Stretching zero-point energy of 2-chloroacrylonitrile

Consider the 6 bonds of 2-chloroacrylonitrile (SMILES C=C(Cl)C#N), leaving out all other motion: 1 is C–Cl (1.748 Å, a = 1.73 Å⁻¹); 2 is C–C (1.435 Å, a = 1.86 Å⁻¹); 3 is C–N (1.161 Å, a = 2.16 Å⁻¹); 4 is C–C (1.340 Å, a = 1.86 Å⁻¹); 5 is C–H (1.091 Å, a = 1.9 Å⁻¹); 6 is C–H (1.092 Å, a = 1.9 Å⁻¹). With Δrᵢ a bond's extension and aᵢ its Morse parameter, let xᵢ = aᵢΔrᵢ ∈ ℝ, pᵢ = −i∂/∂xᵢ and yᵢ = 1 − exp(−xᵢ). Wilson's kinetic matrix and B3LYP/def2-SVP force constants, rounded and without couplings under 0.4%, give symmetric matrices g and f. In cm⁻¹, H = p·gp + y·fy, with

p·gp = 5.647p₁² + 9.72(p₂² + p₄²) + 12.17p₃² + 65.45(p₅² + p₆²) − 3.723p₁p₂ − 4.842p₁p₄ − 11.29p₂p₃ − 5.337p₂p₄ − 5.091p₄p₅ − 4.974p₄p₆ − 4.932p₅p₆,
y·fy = 31400y₁² + 42850y₂² + 106100y₃² + 69690y₄² + 39930y₅² + 39700y₆² + 5925y₁y₂ − 686.3y₁y₃ + 6796y₁y₄ − 292.2y₁y₆ + 3729y₂y₃ + 6546y₂y₄ − 2126y₃y₄ + 429.7y₄y₅.

Bound its lowest eigenvalue E. All claims are about this model, not about experiment.

Bounds, including any figure marked "at least", are rounded outwards (lower ones down, upper ones up); within lower bounds, ε and d·η/2 are rounded up. The percentages below come from the printed numbers.

Uncoupled, each bond would be a Morse oscillator with energy √(gᵢᵢfᵢᵢ) − gᵢᵢ/4, in all 419.677 + 642.940 + 1133.284 + 820.605 + 1600.245 + 1595.582 = 6212.333. Since |2gᵢⱼpᵢpⱼ| ≤ ε(gᵢᵢpᵢ² + gⱼⱼpⱼ²) for ε = |gᵢⱼ|/√(gᵢᵢgⱼⱼ), and likewise for f, paying for the cross terms leaves the shares (0.421, −0.047, 0.48, 0.198, 0.861, 0.863) of the gᵢᵢ and (0.835, 0.831, 0.953, 0.849, 0.995, 0.995) of the fᵢᵢ. With a share that is negative, this way of separating the bonds gives no useful bound.

Completing a square with any vector field F(x) gives p·gp ≥ div F − F·g⁻¹F. Take F = N(y − η) for a matrix N with diagonal d, so that div F = Σdᵢ(1 − yᵢ), and put η = f⁻¹d/2. What remains is a quadratic form, and

E ≥ tr N − d·η/2 whenever f − Nᵀg⁻¹N ⪰ 0.

For N = diag(206.3, 237.4, 742.4, 424.3, 1502.4, 1497) that matrix has the pivots 20800, 31600, 27700, 30200, 3360, 4.59, and E ≥ 4609.8 − 30.70. The choice N = √(gf) makes the matrix vanish. Its trace is half the sum of the harmonic frequencies 652.5, 1058.4, 1656.8, 2370.9, 3177.9, 3289.0, which before their rounding is at least 6102.72. It has d = (389.98, 577.12, 1110.98, 798.76, 1615.22, 1610.67) and η = (0.00525, 0.00575, 0.00520, 0.00522, 0.0202, 0.0203), whose unrounded values give d·η/2 ≤ 40.33.

From above, take the product of exp(−bᵢ(1 − mᵢ)xᵢ + bᵢyᵢ), with b = (74.57, 66.4, 93.37, 84.67, 24.7, 24.63) and means ⟨y⟩ = m = (0.00567, 0.0065, 0.00531, 0.00534, 0.0202, 0.0203). Its energy is 3086.03 (kinetic) + 3085.95 (variances) + 41.16 (m·fm). Ritz's method multiplies it by polynomials in y. Each distance below is to the best opposite bound, 6062.39 or 6062.85, relative to the anharmonic correction 40.33.

method | bound | distance | time
N diagonal | ≥ 4579.10 | 3680% | 30 ms
N on bonds that meet (20 entries) | ≥ 6012.9 | 124% | 40 ms
N full (36 entries) | ≥ 6062.39 | 1.1% | 20 ms
degree 0 (1 function) | ≤ 6213.2 | 374% | 40 ms
degree 2 (28 functions) | ≤ 6081.0 | 46% | 40 ms
degree 4 (210 functions) | ≤ 6065.5 | 7.7% | 60 ms
degree 6 (924 functions) | ≤ 6063.20 | 2.0% | 80 ms
degree 8 (3003 functions) | ≤ 6062.85 | 1.1% | 200 ms

So 6062.39 ≤ E ≤ 6062.85 for 2-chloroacrylonitrile, and the uncoupled value is too high by at least 140.

Forcing some entries of N to zero, and maximizing its trace again, shows what the 5 kinds of pair with the largest |NᵢⱼNⱼᵢ| are worth; the loss is the fall in the lower bound. Couplings are relative to the geometric mean of the diagonal, and the correlation of the y's is the Ritz state's.

pairs | bonds | in g | in f | correlation | loss
(2,3) | C–C, C–N | −0.519 | 0.028 | −0.289 | 430
(2,4) | C–C, C–C | −0.275 | 0.060 | −0.184 | 160
(1,4) | C–Cl, C–C | −0.327 | 0.073 | −0.205 | 170
(1,2) | C–Cl, C–C | −0.251 | 0.081 | −0.201 | 110
(4,6) | C–C, C–H | −0.099 | 0 | −0.048 | 81

For other masses, recalculate the full N, and the Ritz value at degree 8 with b and m adapted to the new g. A deuteron on bond 5 makes g₅₅ = 35.28 and 5637.47 ≤ E ≤ 5637.94. A deuteron on bond 6 makes g₆₆ = 35.28 and 5638.89 ≤ E ≤ 5639.36. In this model deuterium therefore prefers bond 5 (C–H), by at least 0.95 cm⁻¹.

Gaps and ratios use the printed bounds unless stated. Intermediate decimals and uncertified values are each rounded from full precision. The final lower bound is that of the full N, kept to eight decimals.